Density-matrix bounds for HPS⁺ as the P–S bond stretches, (5e, 5o)

The model geometry is Cs, with these bond lengths in Å: P–S 1.92; P–H 1.45. Angle: H–P–S 98°. From there P–S is set to r = 1.92, 2.3, 2.8, 3.3, 3.8 and 4.8 Å, the pieces moving rigidly. At each point H is the Coulomb Hamiltonian of 5 electrons in the 5 natural orbitals of a ²A′ CASSCF/cc-pVDZ solution, with 13 inner orbitals (11 a′, 2 a″) kept full. This finite model is defined by its integrals in double precision, and its lower bounds say nothing about the continuum.

Orbitals at 1.92 Å (Cs labels; main atomic weights):
1 (a′): σ(P–S); S 3p 59%, P 3p 36%
2 (a″): π(P–S); S 3p 68%, P 3p 30%
3 (a′): S 3p
4 (a″): π*(P–S); P 3p 64%, S 3p 30%
5 (a′): σ*(P–S); P 3p 42%, S 3p 32%

E(r) is H's lowest doublet eigenvalue, in millihartree (mEh) from −738.520 hartree. The correlation energy will mean its depth below Φ, the high-spin determinant of these orbitals with most weight in that state. How do the lower bounds hold up along this path, and what do they prove about its shape?

Energy bounds are rounded outwards (lower ones down, upper ones up). The gaps and percentages that follow come from the printed numbers.

⟨H⟩ is linear in the one- and two-electron density matrices (the moments), so its minimum under conditions that every state obeys is a lower bound, here certified in interval arithmetic. The minimizing moments are called the optimum. With annihilators a, occupations n = a†a and their total N, ⟨B†B⟩ ≥ 0 for any linear combination B of monomials aa (D), a†a† (Q) or a†a (G). For aaa (T1) or a†aa (T2), the three-electron terms cancel in ⟨B†B + BB†⟩ ≥ 0. With S_z = S = 1/2, the sum rules are ⟨X(N↑ − 3)⟩ = ⟨X(N↓ − 2)⟩ = ⟨XS₊⟩ = 0 for X = 1 or a†a.

Full CI gives the trial state Ψ (²A′), which is numerically exact, so the gaps below are the lower bounds' own slack.
r | natural occupations | weight of Φ | correlation energy | E ≤
1.92 Å | 1.97 1.92 1.00 0.08 0.03 | 0.94 | 45.6 | −45.656
2.3 Å | 1.93 1.81 1.00 0.19 0.07 | 0.86 | 74.9 | −29.606
2.8 Å | 1.87 1.43 1.00 0.57 0.13 | 0.58 | 138 | 17.152
3.3 Å | 1.80 1.16 1.00 0.84 0.20 | 0.40 | 189 | 46.21
3.8 Å | 1.61 1.08 1.00 0.92 0.39 | 0.30 | 238 | 66.17
4.8 Å | 1.15 1.02 1.00 0.98 0.85 | 0.16 | 367 | 79.3
At 2.8 Å, 3.3 Å, 3.8 Å and 4.8 Å, Φ is a poor reference. It may lie well above the Hartree–Fock determinant, which would make the relative gaps there look smaller.

Lower bounds, with each gap as a share of the correlation energy:
r | DQ | DQG | DQG+T1 | DQG+T1+T2
1.92 Å | −143.0 (213%) | −47.085 (3.1%) | −46.260 (1.3%) | −45.705 (0.11%)
2.3 Å | −203.5 (232%) | −33.77 (5.6%) | −31.73 (2.8%) | −30.090 (0.65%)
2.8 Å | −263 (203%) | 7.71 (6.8%) | 11.56 (4.1%) | 15.898 (0.91%)
3.3 Å | −309 (188%) | 33.95 (6.5%) | 37.00 (4.9%) | 43.71 (1.3%)
3.8 Å | −371 (184%) | 46.0 (8.5%) | 47.92 (7.7%) | 54.00 (5.1%)
4.8 Å | −451 (144%) | 48.0 (8.5%) | 48.9 (8.3%) | 53.0 (7.2%)
mean seconds | 0.06 | 0.1 | 0.2 | 0.9

Next is the DQG optimum, uncertified. An eigenvalue is the least value of a condition's mean square over B with coefficients of norm 1 (– if above −10⁻⁵).
r | DQG gap | largest difference from Ψ's occupations | T1 eigenvalue | T2 eigenvalue | gap closed by T1
1.92 Å | 1.429 | 0.0062 | −0.0038 | −0.0053 | 58%
2.3 Å | 4.164 | 0.019 | −0.0095 | −0.014 | 49%
2.8 Å | 9.442 | 0.047 | −0.025 | −0.037 | 41%
3.3 Å | 12.26 | 0.098 | −0.035 | −0.059 | 25%
3.8 Å | 20.17 | 0.13 | −0.062 | −0.10 | 9.5%
4.8 Å | 31.3 | 0.065 | −0.082 | −0.12 | 2.9%

At 1.92 Å, Ψ has the leading weights |22100⟩ 0.945, |20120⟩ 0.027, |11111⟩ 0.013 (digits are occupations of that point's natural orbitals, in order). The DQG optimum violates T1, for example on orbitals 1 [σ(P–S)], 2 [π(P–S)], 4 [π*(P–S)] and 5 [σ*(P–S)]. Take B₁ = a₅↓a₄↓a₁↑ and B₂ = a₄↓a₄↑a₂↓ (braces are anticommutators).
rounded mean of | Ψ | DQG
{B₁†, B₁} = n₁↑n₄↓n₅↓ + (1−n₁↑)(1−n₄↓)(1−n₅↓) = 1 − n₁↑ − n₄↓ − n₅↓ + n₁↑n₄↓ + n₁↑n₅↓ + n₄↓n₅↓ | 0.0045 | 0.0054
{B₂†, B₂} = n₂↓n₄↑n₄↓ + (1−n₂↓)(1−n₄↑)(1−n₄↓) | 0.0006 | −0.0002
{B₁†, B₂} = −[n₄↓ + (1−n₄↓)]a†₁↑a†₅↓a₄↑a₂↓ = −a†₁↑a†₅↓a₄↑a₂↓ | −0.0015 | −0.0026
The last column's −0.0002 for B₂ is already impossible, and the cross term makes it worse. For B = B₁ + 2B₂, ⟨B†B + BB†⟩ = 0.0054 − 4×0.0002 − 4×0.0026 = −0.0058, against 0.0009 in Ψ. Alone, this 2×2 block gives E ≥ −47.066, closing 1.3% of the gap.

That optimum also violates T2, for example on orbitals 1 [σ(P–S)], 2 [π(P–S)], 4 [π*(P–S)] and 5 [σ*(P–S)]. Take B₁ = a†₁↑a₂↓a₁↓ and B₂ = a†₄↑a₅↓a₁↓.
rounded mean of | Ψ | DQG
{B₁†, B₁} = (1−n₁↑)n₁↓n₂↓ + n₁↑(1−n₁↓)(1−n₂↓) = n₁↑ − n₁↑n₁↓ − n₁↑n₂↓ + n₁↓n₂↓ | 0.0045 | 0.0061
{B₂†, B₂} = n₁↓(1−n₄↑)n₅↓ + (1−n₁↓)n₄↑(1−n₅↓) | 0.0007 | 0.0001
{B₁†, B₂} = [n₁↓ + (1−n₁↓)]a†₂↓a†₄↑a₅↓a₁↑ = a†₂↓a†₄↑a₅↓a₁↑ | 0.0015 | 0.0026
In the last column the cross term's size exceeds the Cauchy–Schwarz limit √(0.0061×0.0001) = 0.0008. For B = B₁ − 2B₂, ⟨B†B + BB†⟩ = 0.0061 + 4×0.0001 − 4×0.0026 = −0.0039, against 0.0013 in Ψ. Alone, this 2×2 block gives E ≥ −47.074, closing 0.8% of the gap.

At 4.8 Å, where the DQG gap is largest in mEh, Ψ has the leading weights |11111⟩ 0.162, |22100⟩ 0.158, |20120⟩ 0.151. The DQG optimum violates T1, for example on orbitals 1 [σ(P–S)], 2 [π(P–S)], 4 [π*(P–S)] and 5 [σ*(P–S)]. Take B₁ = a₂↓a₂↑a₁↓, B₂ = a₅↓a₄↑a₂↓ and B₃ = a₅↓a₄↓a₂↑.
rounded mean of | Ψ | DQG
{B₁†, B₁} = n₁↓n₂↑n₂↓ + (1−n₁↓)(1−n₂↑)(1−n₂↓) = 1 − n₁↓ − n₂↑ − n₂↓ + n₁↓n₂↑ + n₁↓n₂↓ + n₂↑n₂↓ | 0.334 | 0.451
{B₂†, B₂} = n₂↓n₄↑n₅↓ + (1−n₂↓)(1−n₄↑)(1−n₅↓) | 0.056 | 0.096
{B₃†, B₃} = n₂↑n₄↓n₅↓ + (1−n₂↑)(1−n₄↓)(1−n₅↓) | 0.055 | 0.056
{B₁†, B₂} = [n₂↓ + (1−n₂↓)]a†₁↓a†₂↑a₅↓a₄↑ = a†₁↓a†₂↑a₅↓a₄↑ | 0.110 | 0.168
{B₁†, B₃} = −[n₂↑ + (1−n₂↑)]a†₁↓a†₂↓a₅↓a₄↓ = −a†₁↓a†₂↓a₅↓a₄↓ | 0.109 | −0.182
{B₂†, B₃} = [n₅↓ + (1−n₅↓)]a†₂↓a†₄↑a₄↓a₂↑ = a†₂↓a†₄↑a₄↓a₂↑ | 0.055 | 0.011
For B = B₁ − B₂ + B₃, the last column gives ⟨B†B + BB†⟩ = 0.451 + 0.096 + 0.056 − 2×0.168 − 2×0.182 − 2×0.011 = −0.119, against 0.333 in Ψ. Alone, this 3×3 block gains next to nothing.

That optimum also violates T2, for example on orbitals 1 [σ(P–S)], 3 [S 3p] and 5 [σ*(P–S)]. Take B₁ = a†₁↓a₃↓a₃↑ and B₂ = a†₅↓a₃↓a₃↑.
rounded mean of | Ψ | DQG
{B₁†, B₁} = (1−n₁↓)n₃↑n₃↓ + n₁↓(1−n₃↑)(1−n₃↓) = n₁↓ − n₁↓n₃↑ − n₁↓n₃↓ + n₃↑n₃↓ | 0.000 | 0.012
{B₂†, B₂} = n₃↑n₃↓(1−n₅↓) + (1−n₃↑)(1−n₃↓)n₅↓ | 0.000 | −0.001
{B₁†, B₂} = −[n₃↑n₃↓ − (1−n₃↑)(1−n₃↓)]a†₅↓a₁↓ = (1 − n₃↑ − n₃↓)a†₅↓a₁↓ | 0.000 | 0.041
The last column's −0.001 for B₂ is already impossible, and the cross term makes it worse. For B = B₁ − B₂, ⟨B†B + BB†⟩ = 0.012 − 0.001 − 2×0.041 = −0.071, against 0.000 in Ψ. Alone, this 2×2 block gains next to nothing.

One point's lower bound and another's upper bound enclose E(4.8 Å) − E(1.92 Å), which the trial energies put at 124.956.
conditions | at least | at most | width over that
DQG | 48.0 − (−45.656) = 93.656 | 79.3 − (−47.085) = 126.385 | 26%
DQG+T1 | 48.9 − (−45.656) = 94.556 | 79.3 − (−46.260) = 125.56 | 25%
DQG+T1+T2 | 53.0 − (−45.656) = 98.656 | 79.3 − (−45.705) = 125.005 | 21%
DQG proves that 1.92 Å is the lowest of these points in this orbital space, whereas DQ cannot rule out 2.3 Å, 2.8 Å, 3.3 Å, 3.8 Å or 4.8 Å.